Heisenberg network of six spins with a mode that stretches one bond and shortens another

With Pauli matrices X, Y, Z, and no cut-off on the quanta, whose energy is the unit,
H = h + a†a + gV(a + a†), g = 0.6,
h = 0.5(X₁X₂ + Y₁Y₂ + Z₁Z₂ + X₁X₃ + Y₁Y₃ + Z₁Z₃ + X₁X₄ + Y₁Y₄ + Z₁Z₄ + X₂X₃ + Y₂Y₃ + Z₂Z₃ + X₂X₄ + Y₂Y₄ + Z₂Z₄ + X₂X₅ + Y₂Y₅ + Z₂Z₅ + X₂X₆ + Y₂Y₆ + Z₂Z₆ + X₃X₄ + Y₃Y₄ + Z₃Z₄ + X₄X₅ + Y₄Y₅ + Z₄Z₅ + X₄X₆ + Y₄Y₆ + Z₄Z₆ + X₅X₆ + Y₅Y₆ + Z₅Z₆),
V = X₁X₄ + Y₁Y₄ + Z₁Z₄ − X₄X₅ − Y₄Y₅ − Z₄Z₅.
Enclose the lowest energy E.

Bounds, which may include a small safety margin, are rounded outwards (lower ones down, upper ones up). Gaps come from the printed numbers.

h has the lowest level −4.500. With |A|² = A†A, dropping |a + gV|² leaves h − 0.36V² ≥ −8.820, where
V² = 6 − 2(X₁X₄ + Y₁Y₄ + Z₁Z₄ + X₁X₅ + Y₁Y₅ + Z₁Z₅ + X₄X₅ + Y₄Y₅ + Z₄Z₅).
The bound ignores the commutators
C = [h, V] = 2i(X₁Y₄Z₅ − X₁Z₄Y₅ − Y₁X₄Z₅ + Y₁Z₄X₅ + Z₁X₄Y₅ − Z₁Y₄X₅) + i(X₁Y₄Z₆ − X₁Z₄Y₆ − Y₁X₄Z₆ + Y₁Z₄X₆ + Z₁X₄Y₆ − Z₁Y₄X₆ + X₃Y₄Z₅ − X₃Z₄Y₅ − Y₃X₄Z₅ + Y₃Z₄X₅ + Z₃X₄Y₅ − Z₃Y₄X₅),
D = [V, C] = −8(X₁X₄ + Y₁Y₄ + Z₁Z₄ + X₄X₅ + Y₄Y₅ + Z₄Z₅) + 16(X₁X₅ + Y₁Y₅ + Z₁Z₅) + 4(X₁X₆ + Y₁Y₆ + Z₁Z₆ − X₃X₄ − Y₃Y₄ − Z₃Z₄ + X₃X₅ + Y₃Y₅ + Z₃Z₅ − X₄X₆ − Y₄Y₆ − Z₄Z₆) − 2(X₁X₃Y₄Y₅ + X₁X₃Z₄Z₅ − X₁Y₃Y₄X₅ − X₁Z₃Z₄X₅ − Y₁X₃X₄Y₅ + Y₁Y₃X₄X₅ + Y₁Y₃Z₄Z₅ − Y₁Z₃Z₄Y₅ − Z₁X₃X₄Z₅ − Z₁Y₃Y₄Z₅ + Z₁Z₃X₄X₅ + Z₁Z₃Y₄Y₅ + X₁X₄Y₅Y₆ + X₁X₄Z₅Z₆ − X₁Y₄X₅Y₆ − X₁Z₄X₅Z₆ − Y₁X₄Y₅X₆ + Y₁Y₄X₅X₆ + Y₁Y₄Z₅Z₆ − Y₁Z₄Y₅Z₆ − Z₁X₄Z₅X₆ − Z₁Y₄Z₅Y₆ + Z₁Z₄X₅X₆ + Z₁Z₄Y₅Y₆),
C†C = 36 + 8(X₁X₃ + Y₁Y₃ + Z₁Z₃ − X₁X₅ − Y₁Y₅ − Z₁Z₅ + X₅X₆ + Y₅Y₆ + Z₅Z₆) − 10(X₁X₄ + Y₁Y₄ + Z₁Z₄ + X₄X₅ + Y₄Y₅ + Z₄Z₅) − 2(X₁X₆ + Y₁Y₆ + Z₁Z₆ + X₃X₄ + Y₃Y₄ + Z₃Z₄ + X₃X₅ + Y₃Y₅ + Z₃Z₅ + X₄X₆ + Y₄Y₆ + Z₄Z₆) − 8(X₁X₃X₄X₅ + Y₁Y₃Y₄Y₅ + Z₁Z₃Z₄Z₅ + X₁X₄X₅X₆ + Y₁Y₄Y₅Y₆ + Z₁Z₄Z₅Z₆) − 4(X₁Y₃X₄Y₅ + X₁Y₃Y₄X₅ + X₁Z₃X₄Z₅ + X₁Z₃Z₄X₅ + Y₁X₃X₄Y₅ + Y₁X₃Y₄X₅ + Y₁Z₃Y₄Z₅ + Y₁Z₃Z₄Y₅ + Z₁X₃X₄Z₅ + Z₁X₃Z₄X₅ + Z₁Y₃Y₄Z₅ + Z₁Y₃Z₄Y₅ + X₁Y₄X₅Y₆ + X₁Y₄Y₅X₆ + X₁Z₄X₅Z₆ + X₁Z₄Z₅X₆ + Y₁X₄X₅Y₆ + Y₁X₄Y₅X₆ + Y₁Z₄Y₅Z₆ + Y₁Z₄Z₅Y₆ + Z₁X₄X₅Z₆ + Z₁X₄Z₅X₆ + Z₁Y₄Y₅Z₆ + Z₁Y₄Z₅Y₆) + 2(X₁X₃Y₅Y₆ + X₁X₃Z₅Z₆ − X₁Y₃X₅Y₆ − X₁Z₃X₅Z₆ − Y₁X₃Y₅X₆ + Y₁Y₃X₅X₆ + Y₁Y₃Z₅Z₆ − Y₁Z₃Y₅Z₆ − Z₁X₃Z₅X₆ − Z₁Y₃Z₅Y₆ + Z₁Z₃X₅X₆ + Z₁Z₃Y₅Y₆).

Eigenstates have ⟨[H, Va]⟩ = ⟨(C − V)a − gV²⟩ = 0. Adding cg times this and its adjoint turns the square into |a + g(1 − c)V − gcC|², and leaves h − g²[(1 + c²)V² − c(1 − c)D + c²C†C]. Its lowest level, a lower bound on E for any c, is at least −8.763 at c = 0.02, −8.744 at 0.03, −8.727 at 0.05, −8.847 at 0.1 and −9.605 at 0.15 (near the best of eleven values tried, 20 ms in all). For c = 0.05 the operator is
h − 0.3609V² + 0.0171D − 0.0009C†C.

The adiabatic bound works with the coordinate q = (a + a†)/2 instead. The zero-point energy of an oscillator of frequency κ gives a†a ≥ (1 − κ²)q² − (1 − κ)/2, and what is left can be minimized at each q. The lowest level of h + 1.2qV is concave in q, so it lies above its chords, and its slope is at most 4.2 in size. At q = 0, ±0.4, …, ±2.8 it is at least −4.501, −6.093, −7.734, −9.387, −11.043, −12.702, −14.362, −16.023. With κ = 0.05 the worst piece is −4.402 − 4.15q + 0.9975q² − 0.475, at q ≈ 2.080, so E ≥ −9.194. A finer and wider grid gives −9.193 at κ = 0.05, and a coherent state at q = 2.1 gives E ≤ −8.706.

Ritz gives −6.066 with 1 quantum, −6.979 with 2, −7.974 with 4, −8.622 with 8 and −8.708036 with 16. From below, E ≥ x if every 64×64 pivot Fₙ = h + n − x − (n + 1)g²VFₙ₊₁⁻¹V is positive, where a completed square shows Fₙ ≥ n/2 for large n. With that and Ritz at 43 quanta, E is in [−8.7080650, −8.7080649] (0.2 s). Relative to the shift from h's level (≈ 4.21) the gaps are 2.7% (square), 0.45% (commutator) and 12% (adiabatic).

uncertified means | h | V² | D | C†C
lowest level at c = 0 | −4.50 | 12.00 | 12.80 | 20.80
at c = 0.05 | −4.44 | 11.99 | 2.87 | 12.96
Ritz state, with ⟨a†a⟩ ≈ 4.3 | −4.40 | 12.00 | 1.66 | 15.53

As g varies, with the lower bounds on the left:
g | square | commutator (c) | adiabatic (κ) | E | coherent state
0.15 | −4.770 | −4.757 (0.15) | −5.068 (0.55) | [−4.743, −4.742] | −4.735
0.3 | −5.580 | −5.535 (0.1) | −5.946 (0.2) | [−5.508, −5.507] | −5.501
0.45 | −6.930 | −6.865 (0.05) | −7.303 (0.1) | [−6.831, −6.830] | −6.828
0.6 | −8.820 | −8.727 (0.05) | −9.193 (0.05) | [−8.709, −8.708] | −8.706
0.9 | −14.220 | −14.115 (0.02) | −14.597 (0.05) | [−14.098, −14.097] | −14.097
1.2 | −21.780 | −21.677 (0.01) | −22.154 (0) | [−21.654, −21.653] | −21.644